Quantum Max Cut on a triangle-free graph with 10 vertices and 16 edges

On 10 qubits, hᵢⱼ = (1 − SWAPᵢⱼ)/2 projects on a singlet. Bound the top eigenvalue λ of Σ hᵢⱼ over the 16 edges 1–2, 1–5, 1–7, 2–3, 2–9, 3–4, 3–8, 3–10, 4–5, 4–9, 5–6, 6–7, 6–10, 7–8, 8–9, 9–10.

Bounds are rounded outwards (lower ones down, upper ones up). Percentages come from the printed bounds, and the share of λ that the matching achieves is rounded down.

Any state's score bounds λ from below. A maximum cut, {1,2,4,6,8,10} | {3,5,7,9}, misses 1–2, 6–10, and scores 14/2 as a product state. Singlets on the matching 1–2, 3–10, 4–9, 5–6, 7–8 leave 1/4 on the other edges, and score 5 + 11/4 = 7.75.

From above, a star of d edges has Σh ≤ (d+1)/2, so the positive parts of 2⟨h⟩ − 1 form a fractional matching. Its dual, yᵢ + yⱼ ≥ 1 with y = 1/2 on every vertex, gives λ ≤ (16 + 5)/2 = 10.5.

Squares of Hermitian operators are nonnegative, and expand by h² = h and {hᵢⱼ, hᵢₖ} = (hᵢⱼ + hᵢₖ − hⱼₖ)/2. Images are under the 16 symmetries generated by (4 8)(5 7), (3 9) and (1 5)(2 4)(6 7)(8 10).
  (2 − (h₁,₂ + h₁,₅ + h₁,₇))² = 4 − 2(h₁,₂ + h₁,₅ + h₁,₇) − 0.5(h₂,₅ + h₂,₇ + h₅,₇), weight 5, 4 images
  (2 − (h₁,₂ + h₂,₃ + h₂,₉))² = 4 − 2(h₁,₂ + h₂,₃ + h₂,₉) − 0.5(h₁,₃ + h₁,₉ + h₃,₉), weight 5, 4 images
  (5 − 2(h₂,₃ + h₃,₄ + h₃,₈ + h₃,₁₀))² = 25 − 10(h₂,₃ + h₃,₄ + h₃,₈ + h₃,₁₀) − 2(h₂,₄ + h₂,₈ + h₂,₁₀ + h₄,₈ + h₄,₁₀ + h₈,₁₀), weight 1, 2 images
The weighted sum is ≥ 0, with constant 4×5×4 + 4×5×4 + 2×25 = 210. Dropping non-edges, each coefficient of −h should reach 20:
  1–2, 4–5, 6–10, 7–8: 2×5×2 = 20
  1–5, 1–7, 5–6, 6–7: 2×5×2 = 20
  8 edges like 2–3: 5×2 + 10 = 20
So λ ≤ 210/20 = 10.5.

Diagonalization certifies 9.35403 ≤ λ ≤ 9.35404. Measured from the lower end, the stars are 12% off and these squares 12%. At level k of a hierarchy, a semidefinite program finds the best sum of squares of degree-k polynomials in Paulis or swaps:
  Pauli level 1 (10 moments): λ ≤ 13.9853, 50% off
  swap level 1 (88 moments): λ ≤ 9.6225, 2.9% off
  Pauli level 2 (88 moments, 0.1 s): λ ≤ 9.4331, 0.85% off
  swap level 1 plus products of two edges (250 moments, 0.4 s): λ ≤ 9.35404, <0.001% off

Uncertified ⟨h⟩ at swap level 1 (in brackets, the top eigenstate), for one edge of each symmetry class: 0.60 (0.62) on 1–2, 0.63 (0.57) on 1–5, 0.59 (0.58) on 2–3.

Total spin 5 scores 0. For each lower total spin S, the top eigenvalue, and its bound from swap level 1 with ⟨hS²⟩ = S(S+1)⟨h⟩ imposed:
  S = 4, irrep [9,1], dimension 10 − 1 = 9: x/2 ≈ 3.225, where x² − 8x + 10 = 0; bound 3.231
  S = 3, irrep [8,2], dimension 45 − 10 = 35: 5.736; bound 5.997
  S = 2, irrep [7,3], dimension 120 − 45 = 75: 7.799; bound 8.042
  S = 1, irrep [6,4], dimension 210 − 120 = 90: 9.182; bound 9.335
  S = 0, irrep [5,5], dimension 252 − 210 = 42: 9.354; bound 9.516
Only S = 0 has a bound reaching λ.

By the printed squares alone, the matching achieves 7.75/10.5 ≥ 73.8% of λ.